Order of two Bloch levels at M in a tetragonal lattice with space group P4₂cm

A particle in the infinite continuum has H = −∇² + V, with

V = 0.6 C₁ − 1.5 C₂ − 0.4 C₃
C₁ = cos x + cos y
C₂ = sin x sin y cos z
C₃ = sin 2x sin y sin z + sin x sin 2y sin z

The coordinates are the phases bᵢ·r of the cell's reciprocal basis, so ∇² = ∂x² + ∂y² + 1.5∂z², with energies in units of ħ²b₁²/2m. Reciprocal vectors G = (h, j, l) have integer entries, and |G|² = h² + j² + 1.5l².

At Bloch vector k = (1/2, 1/2, 0), sector A is even under (x, y, z) → (−x, y, z + π) and (−y, −x, z). Sector B is even under (x, −y, z + π), and odd under (−x, y, z + π). Bound their lowest levels, E_A and E_B, and Δ = E_B − E_A.

Bounds are rounded outwards (lower ones down, upper ones up), and each term in a sum's upper bound is rounded up. Percentages, and bounds on Δ for this V, come from the printed numbers.

Term by term V ≥ −(0.6×2 + 1.5×1 + 0.4×2) = −3.5, and subdividing the cell proves V ≥ v = −1.88.

Sector A has symmetrized waves of kinetic energy 0.5, 2, 2, …, of which nine are needed.

function | kinetic energy t | mean square
f₁ = cos(x/2) cos(y/2) | 0.5 | 1/4
f₂ = sin(x/2) sin(y/2) cos z | 2 | 1/8
f₃ = cos(3x/2) cos(y/2) + cos(x/2) cos(3y/2) | 2.5 | 1/2
f₄ = sin(3x/2) sin(y/2) cos z + sin(x/2) sin(3y/2) cos z | 4 | 1/4
f₅ = sin(3x/2) sin(y/2) sin z + sin(x/2) sin(3y/2) sin z | 4 | 1/4
f₆ = sin(3x/2) sin(3y/2) cos z | 6 | 1/8
f₇ = sin(3x/2) sin(3y/2) sin z | 6 | 1/8
f₈ = sin(5x/2) sin(y/2) sin z + sin(x/2) sin(5y/2) sin z | 8 | 1/4
f₉ = sin(5x/2) sin(3y/2) sin z + sin(3x/2) sin(5y/2) sin z | 10 | 1/4

C₁f₁ = f₁ + (1/2) f₃
C₂f₁ = (1/4) f₂ + (1/4) f₄ + (1/4) f₆
C₃f₁ = (1/4) f₅ + (1/2) f₇ + (1/4) f₈ + (1/4) f₉
Vf₁ = 0.6 f₁ − 0.375 f₂ + 0.3 f₃ − 0.375 f₄ − 0.1 f₅ − 0.375 f₆ − 0.2 f₇ − 0.1 f₈ − 0.1 f₉

So f₁ has energy θ = 0.5 + 0.6 = 1.1, and squared couplings (after normalization) w₂ = 0.375²/2 = 0.0703125, w₃ = 0.3²×2 = 0.18, w₄ = 0.375² = 0.140625, w₅ = 0.1² = 0.01, w₆ = 0.375²/2 = 0.0703125, w₇ = 0.2²/2 = 0.02, w₈ = 0.1² = 0.01 and w₉ = 0.1² = 0.01. W = V − v is nonnegative with mean 2.48 in f₁, so Cauchy–Schwarz gives W ≥ |Wf₁⟩⟨Wf₁|/⟨f₁, Wf₁⟩ (Aronszajn). This rank-one term lifts the lowest level of −∇² + v from −1.38 to at least E, for any E between that and the next level, 0.12, at which Σ w/(t + v − E) ≤ 2.48²/(E + 1.38) − 2.48. At E = 0.06 the left side is 0.0703125/0.06 + 0.18/0.56 + 0.150625/2.06 + 0.0903125/4.06 + 0.01/6.06 + 0.01/8.06 ≤ 1.172 + 0.322 + 0.074 + 0.023 + 0.002 + 0.002 = 1.595 and the right is at least 1.791, so E_A ≥ 0.06. V averages 0.3 in f₃, so f₁ + u f₃ has energy (1.1 + 1.2 u + 5.6 u²)/(1 + 2 u²), and u = −0.17 gives E_A ≤ 1.01.

Sector B starts at t = 0.5, 2, 2, …, of which 13 are needed.

function | t | mean square
g₁ = sin(x/2) cos(y/2) | 0.5 | 1/4
g₂ = cos(x/2) sin(y/2) cos z | 2 | 1/8
g₃ = sin(3x/2) cos(y/2) | 2.5 | 1/4
g₄ = sin(x/2) cos(3y/2) | 2.5 | 1/4
g₅ = cos(3x/2) sin(y/2) sin z | 4 | 1/8
g₆ = cos(3x/2) sin(y/2) cos z | 4 | 1/8
g₇ = cos(x/2) sin(3y/2) sin z | 4 | 1/8
g₈ = cos(x/2) sin(3y/2) cos z | 4 | 1/8
g₉ = cos(3x/2) sin(3y/2) cos z | 6 | 1/8
g₁₀ = cos(5x/2) sin(y/2) sin z | 8 | 1/8
g₁₁ = cos(x/2) sin(5y/2) sin z | 8 | 1/8
g₁₂ = cos(5x/2) sin(3y/2) sin z | 10 | 1/8
g₁₃ = cos(3x/2) sin(5y/2) sin z | 10 | 1/8

C₁g₁ = (1/2) g₃ + (1/2) g₄
C₂g₁ = (1/4) g₂ − (1/4) g₆ + (1/4) g₈ − (1/4) g₉
C₃g₁ = (1/4) g₅ + (1/4) g₇ − (1/4) g₁₀ + (1/4) g₁₁ − (1/4) g₁₂ − (1/4) g₁₃
Vg₁ = −0.375 g₂ + 0.3 g₃ + 0.3 g₄ − 0.1 g₅ + 0.375 g₆ − 0.1 g₇ − 0.375 g₈ + 0.375 g₉ + 0.1 g₁₀ − 0.1 g₁₁ + 0.1 g₁₂ + 0.1 g₁₃

Here θ = 0.5, and w₂ = 0.375²/2 = 0.0703125, w₃ = 0.3² = 0.09, w₄ = 0.3² = 0.09, w₅ = 0.1²/2 = 0.005, w₆ = 0.375²/2 = 0.0703125, w₇ = 0.1²/2 = 0.005, w₈ = 0.375²/2 = 0.0703125, w₉ = 0.375²/2 = 0.0703125, w₁₀ = 0.1²/2 = 0.005, w₁₁ = 0.1²/2 = 0.005, w₁₂ = 0.1²/2 = 0.005 and w₁₃ = 0.1²/2 = 0.005. Now W has mean 1.88, and E = −0.05 lies between −1.38 and 0.12. The sum is 0.0703125/0.17 + 0.18/0.67 + 0.150625/2.17 + 0.0703125/4.17 + 0.01/6.17 + 0.01/8.17 ≤ 0.414 + 0.269 + 0.070 + 0.017 + 0.002 + 0.002 = 0.774, against 1.88²/1.33 − 1.88 ≥ 0.777, so E_B ≥ −0.05. V averages 0 in g₂, so g₁ + u g₂ has energy (0.5 − 0.375 u + u²)/(1 + 0.5 u²), and u = 0.24 gives E_B ≤ 0.46.

So far −1.06 ≤ Δ ≤ 0.4, which leaves the order open. Now let P project on a sector's n functions of least kinetic energy, listed above or not. Ritz's upper bound ignores the rest. Schur's lower bound keeps the couplings to them, but lowers V to −1.88 among them. Aronszajn's lowers W = V + 1.88 ≥ 0 to WP(PWP)⁻¹PW, and also bounds the second level, which Temple's inequality needs.

sector | n | Ritz (upper) | Schur | Aronszajn | Temple | (upper − best lower)/splitting | time
A | 1 | 1.10 | 0.01 | 0.06 | no bound | 238% | 2 ms
A | 3 | 0.95 | 0.17 | 0.31 | −0.94 | 146% | 3 ms
A | 7 | 0.758 | 0.728 | 0.729 | 0.500 | 6.6% | 4 ms
A | 17 | 0.7402 | 0.7361 | 0.7362 | 0.6799 | 0.91% | 3 ms
A | 38 | 0.736854 | 0.736823 | 0.736823 | 0.735907 | 0.0071% | 8 ms
A | 88 | 0.73682621 | 0.73682606 | 0.73682606 | 0.73681810 | 3.4×10⁻⁵% | 18 ms
B | 1 | 0.50 | −0.13 | −0.05 | no bound | 126% | 2 ms
B | 3 | 0.46 | 0.04 | 0.10 | −2.58 | 82% | 2 ms
B | 9 | 0.316 | 0.292 | 0.293 | 0.238 | 5.3% | 3 ms
B | 20 | 0.3022 | 0.2986 | 0.2988 | 0.2829 | 0.78% | 4 ms
B | 47 | 0.29943 | 0.29927 | 0.29927 | 0.29796 | 0.037% | 9 ms
B | 106 | 0.29928861 | 0.29928801 | 0.29928801 | 0.29927792 | 0.00014% | 23 ms

Hence −0.43753820 ≤ Δ ≤ −0.43753745, and B is lower. Among all the levels at this k (uncertified), E_A is band 4 and E_B is shared by bands 2 and 3.

First-order perturbation theory gives Δ = −0.6. Second order gives 1.1 − 0.0703125/1.5 − 0.18/2 − 0.150625/3.5 − 0.0903125/5.5 − 0.01/7.5 − 0.01/9.5 ≈ 0.9013 for A, which is provably too high, by about 38% of |Δ|. For B it gives 0.5 − 0.0703125/1.5 − 0.18/2 − 0.150625/3.5 − 0.0703125/5.5 − 0.01/7.5 − 0.01/9.5 ≈ 0.3049, which is provably too high, by about 1.3% of |Δ|.

With λV in place of V, the two unrounded second-order sums predict Δ ≈ −0.6 λ + 0.003636 λ².

λ | predicted | certified Δ
−1 | 0.604 | [0.543, 0.544]
0.25 | −0.150 | [−0.149, −0.148]
0.5 | −0.299 | [−0.286, −0.285]
1 | −0.596 | [−0.438, −0.437]
2 | −1.19 | [−0.221, −0.220]
4 | −2.34 | [0.0559, 0.0561]

By continuity the two levels cross between λ = 2 and 4.